A Delsarte–Yudin test of the axes through the 3-element subsets of 13 objects as a ground state of 1/r⁴ on ℝP¹¹

N = 286 undirected axes in ℝ¹² act as classical particles. Two at an angle θ have the distance r = sin θ. The energy E sums 1/r⁴ over all 40755 pairs, and E₀ is its minimum. The candidate is the axes through the vectors in ℝ¹³ with 3 entries 10 and 10 entries −3, normalized, in the hyperplane of zero sum.

Bounds are rounded outwards (lower ones down, upper ones up). Unlike other decimals, differences from a bound (also as percentages) use its printed value, and shares of the slack are rounded so that they add up.

Each has squared length 390. Moving j of the positive entries, in C(3, j) C(10, j) ways, lowers the dot product by 169j, so the inner product of the unit vectors is 1 − (13/30)j. For axes these inner products are squared.

With t = cos²θ, a pair has f(t) = 1/(1 − t)². The zonal polynomials of ℝP¹¹ are P₁ = (12t − 1)/11, P₂ = (224t² − 84t + 3)/143, P₃ = (384t³ − 288t² + 48t − 1)/143, P₄ = (12672t⁴ − 14784t³ + 5040t² − 504t + 7)/2431, P₅ = (512512t⁵ − 823680t⁴ + 443520t³ − 92400t² + 6300t − 63)/46189, … Decimals are calculated from unrounded values, and then rounded.
t | partners n | f | P₁ | P₂ | P₃ | P₄ | P₅
4/225 | 135 | 50625/48841 | −59/825 | 6143/556875 | −0.0016471 | −0.00018466 | 0.00048080
9/100 | 120 | 10000/8281 | 2/275 | −12/625 | 1523/171875 | −0.0030778 | 0.00060341
289/900 | 30 | 810000/373321 | 214/825 | −3412/556875 | −0.017962 | 0.0041427 | 0.0023787
So E/N = ½ Σ n f = 174.966. The candidate's structure factors S_k = 1 + Σ n P_k are S₁ = 0, S₂ = 52/37125, S₃ = 725114/556875, S₄ = 0.73002, S₅ = 1.2087, so it's a 1-design. Any configuration's S_k are sums of squares, and for h = Σ c_k P_k,
2E/N = 286c₀ − h(1) + Σ n (f − h) + Σ_(k≥1) c_k S_k.
A bound needs h ≤ f and c₁, c₂, … ≥ 0.

Interpolating f at its own 4/225, 4/225, 9/100, 9/100, 289/900, 289/900 gives Newton coefficients 50625/48841, 2.11057, 3.57101, 5.29967, 10.5222, 19.4995, and h = 1.26485 + 4.19151 P₁ + 7.85776 P₂ + 9.09548 P₃ + 6.02302 P₄ + 1.75735 P₅. It proves E₀/N ≥ 165.77, and misses the candidate by (c₂S₂ + c₃S₃ + c₄S₄ + c₅S₅)/2 ≈ 9.2.

In an ideal 2-design, the 285 partners would have Σt = 137/6, Σt² = 115/28. Radau quadrature puts them at 0 and the root of 1918t − 345, that is at 0, 0.1799, with weights 158.06, 126.94. Let h touch f nearby. The divided differences of f at 0, 1/5, 1/5 are
order 0: 1, 25/16, 25/16
order 1: 45/16, 125/32
order 2: 175/32
Newton's products expand as
t = 1/12 + (11/12) P₁
t(t − 1/5) = 1/840 + (77/480) P₁ + (143/224) P₂
So h = 953/768 + (10615/3072) P₁ + (3575/1024) P₂. The slack f − h = (25/32)t(t − 1/5)²(9 − 7t)/(1 − t)² is nonnegative on [0, 1). Hence E₀/N ≥ (286c₀ − h(1))/2 = (286 × 953/768 − 131/16)/2, and
173.35 ≤ E₀/N ≤ 174.97.

These bounds differ by 1.62, which is 27% of the 5.99 saved over random positions. Of the slack, 17.7% comes from t = 4/225, 32.0% from t = 9/100, 50.1% from t = 289/900 and 0.2% from S₂.

Lower degrees give 168.4 (degree 1, contacts at 0.08).